Slowest relaxation of a stirred mixture of 4 species

N particles react by
A + B ⇌ A + C, k = 1 forward, 2 back
A + D ⇌ 2B, k = 4 forward, 1 back
2B ⇌ B + C, k = 3 forward, 6 back
B + D ⇌ C + D, k = 3 forward, 6 back
at rates k·nn′/N, or k·n(n − 1)/N for like reactants. Bound the master equation's least nonzero decay rate Δ, over all compositions, as N → ∞.

All bounds are rounded outwards (lower ones down, upper ones up). The percentage width comes from the printed bounds.

Write dp/dt = −Hp/N. Detailed balance holds at A:B:C:D = 1:2:1:1, so H is similar to a sum of positive terms hᵢⱼ, one for each pair of particles. It conserves n(B) + n(C) + 2n(D). Two particles: H = [[1,−2], [−1,2]] on AB,AC; H = [[4,−2,0], [−4,8,−6], [0,−6,6]] on AD,BB,BC; H = [[3,−6], [−3,6]] on BD,CD; and H = 0 on any other pair. So a pair term has norm at most 13.583.

Upper bounds. The fractions obey a′ = −4ad + b², b′ = −ab + 2ac + 8ad − 5b² + 6bc − 3bd + 6cd, c′ = ab − 2ac + 3b² − 6bc + 3bd − 6cd, d′ = −4ad + b². Near an equilibrium, linear observables are eigenfunctions up to an error of order 1/√N, so each nonzero eigenvalue x of the linearized dynamics is at least Δ. Among the species present, its matrix is minus the Jacobian. For absent species it is instead minus the rate matrix of one such particle in that background, which counts as lost when a reaction leaves two of them. A search for equilibria with low x gave these examples. By composition A:B:C:D,
1:0:0:0 has [[0,0,0,0], [0,1,−2,0], [0,−1,2,0], [0,0,0,4]], x²(x − 3)(x − 4) = 0, so Δ ≤ 3.
0:0:1:0 has [[2,0,0,0], [0,6,0,0], [0,0,0,0], [0,0,0,6]], x(x − 2)(x − 6)² = 0, so Δ ≤ 2.
0:0:0:1 has [[4,0,0,0], [0,3,−6,0], [0,−3,6,0], [0,0,0,0]], x²(x − 4)(x − 9) = 0, so Δ ≤ 4.
1:2:1:1 has [[4,−4,0,4], [−8,18,−20,−8], [0,−10,20,0], [4,−4,0,4]]/5, x²(5x² − 46x + 80) = 0, so Δ ≤ (23 − √129)/5 ≤ 2.329.
1:4:2:4 has [[16,−8,0,4], [−32,41,−50,−8], [0,−25,50,0], [16,−8,0,4]]/11, x²(121x² − 1221x + 2300) = 0, so Δ ≤ 2.507.

Lower bounds. H² sums products of pair terms that coincide (≥ 0), share one particle (T) or are disjoint (R ≥ 0). If T + tR ≥ κH for n particles and some fixed t, averaging over the n-subsets of N particles gives T + tR(n − 3)/(N − 3) ≥ κH(N − 2)/(n − 2). For large N the left side is at most H², so Δ ≥ κ/(n − 2). For n = 3, κ is the least generalized eigenvalue away from the zero mode. On the classes of connected states on which H acts:
AAB,AAC: H = [[2,−4], [−2,4]], T = [[6,−12], [−6,12]], κ = 3
AAD,ABB,ABC,ACC: H = [[8,−2,0,0], [−8,10,−8,0], [0,−8,9,−4], [0,0,−1,4]], T = [[32,−12,4,0], [−48,66,−62,32], [16,−62,68,−40], [0,8,−10,8]], 4κ³ − 49κ² + 146κ − 64 = 0, κ = 0.5278
ABD,ACD,BBB,BBC,BCC: H = [[8,−8,−6,0,0], [−4,12,0,−2,0], [−4,0,24,−12,0], [0,−4,−18,20,−12], [0,0,0,−6,12]], T = [[66,−100,−120,64,0], [−50,100,60,−40,0], [−80,80,492,−360,144], [64,−80,−540,444,−216], [0,0,108,−108,72]], 13κ⁴ − 499κ³ + 4821κ² − 13162κ + 7800 = 0, κ = 0.8167
ADD,BBD,BCD,CCD: H = [[8,−2,0,0], [−8,14,−12,0], [0,−12,15,−12], [0,0,−3,12]], T = [[32,−20,12,0], [−80,194,−210,144], [48,−210,252,−216], [0,36,−54,72]], 2κ³ − 47κ² + 234κ − 288 = 0, κ = 1.892
BDD,CDD: H = [[6,−12], [−6,12]], T = [[54,−108], [−54,108]], κ = 9
So Δ ≥ 0.527.
For n = 4, t = 1, κ is the least generalized eigenvalue away from the zero mode. On the classes of connected states on which H acts:
AAAB,AAAC: H = [[3,−6], [−3,6]], T + R = [[18,−36], [−18,36]], κ = 6
AAAD,AABB,AABC,AACC: H = [[12,−2,0,0], [−12,12,−10,0], [0,−10,12,−8], [0,0,−2,8]], T + R = [[96,−24,8,0], [−144,148,−144,80], [48,−144,170,−136], [0,20,−34,56]], 5κ³ − 133κ² + 1034κ − 2336 = 0, κ = 4.039
AABD,AACD,ABBB,ABBC,ABCC,ACCC: H = [[13,−10,−6,0,0,0], [−5,18,0,−2,0,0], [−8,0,27,−14,0,0], [0,−8,−21,24,−16,0], [0,0,0,−8,17,−6], [0,0,0,0,−1,6]], T + R = [[186,−244,−168,80,0,0], [−122,276,72,−60,8,0], [−224,192,738,−540,224,0], [160,−240,−810,750,−476,96], [0,16,168,−238,264,−120], [0,0,0,8,−20,24]], κ = 1.659
the 8 states connected to AADD: κ = 2.280
ABDD,ACDD,BBBD,BBCD,BCCD,CCCD: H = [[15,−14,−6,0,0,0], [−7,22,0,−2,0,0], [−8,0,33,−18,0,0], [0,−8,−27,32,−24,0], [0,0,0,−12,27,−18], [0,0,0,0,−3,18]], T + R = [[266,−404,−216,112,0,0], [−202,436,96,−84,24,0], [−288,256,1218,−948,432,0], [224,−336,−1422,1454,−1140,432], [0,48,324,−570,792,−648], [0,0,0,36,−108,216]], κ = 3.781
ADDD,BBDD,BCDD,CCDD: H = [[12,−2,0,0], [−12,20,−18,0], [0,−18,24,−24], [0,0,−6,24]], T + R = [[96,−40,24,0], [−240,532,−600,432], [144,−600,810,−936], [0,108,−234,504]], κ³ − 55κ² + 798κ − 3168 = 0, κ = 6.647
BDDD,CDDD: H = [[9,−18], [−9,18]], T + R = [[162,−324], [−162,324]], κ = 18
So Δ ≥ 0.829.

Lower bounds on Δ as n grows. Knabe's version uses only the n-particle gap ε and the pair term's norm, and the other columns are κ/(n − 2):
n | largest matrix | gap ε of H ≥ | Knabe (ε − 13.583)/(n − 2) | t = 0 | t = 1 | t = 100 | seconds
3 | 5 | 4.125 | none | 0.527 | 0.527 | 0.527 | 0.04
4 | 8 | 5.572 | none | 0.675 | 0.829 | 1.44 | 0.06
5 | 11 | 7.306 | none | 0.795 | 1.09 | 1.79 | 0.07
7 | 19 | 11.32 | none | 0.980 | 1.49 | 1.979 | 0.1
10 | 35 | 17.53 | 0.493 | 1.15 | 1.77 | 1.9959 | 0.2
15 | 71 | 27.6 | 1.07 | 1.27 | 1.88 | 1.9977 | 0.3
25 | 181 | 47.63 | 1.48 | 1.38 | 1.937 | 1.9987 | 2

So 1.9987 ≤ Δ ≤ 2, a width of 0.065% of the upper bound. A worst state (uncertified) at n = 25, t = 100 has mean composition 4:≈0:96:≈0%, against 0:0:100:0% for the best equilibrium above.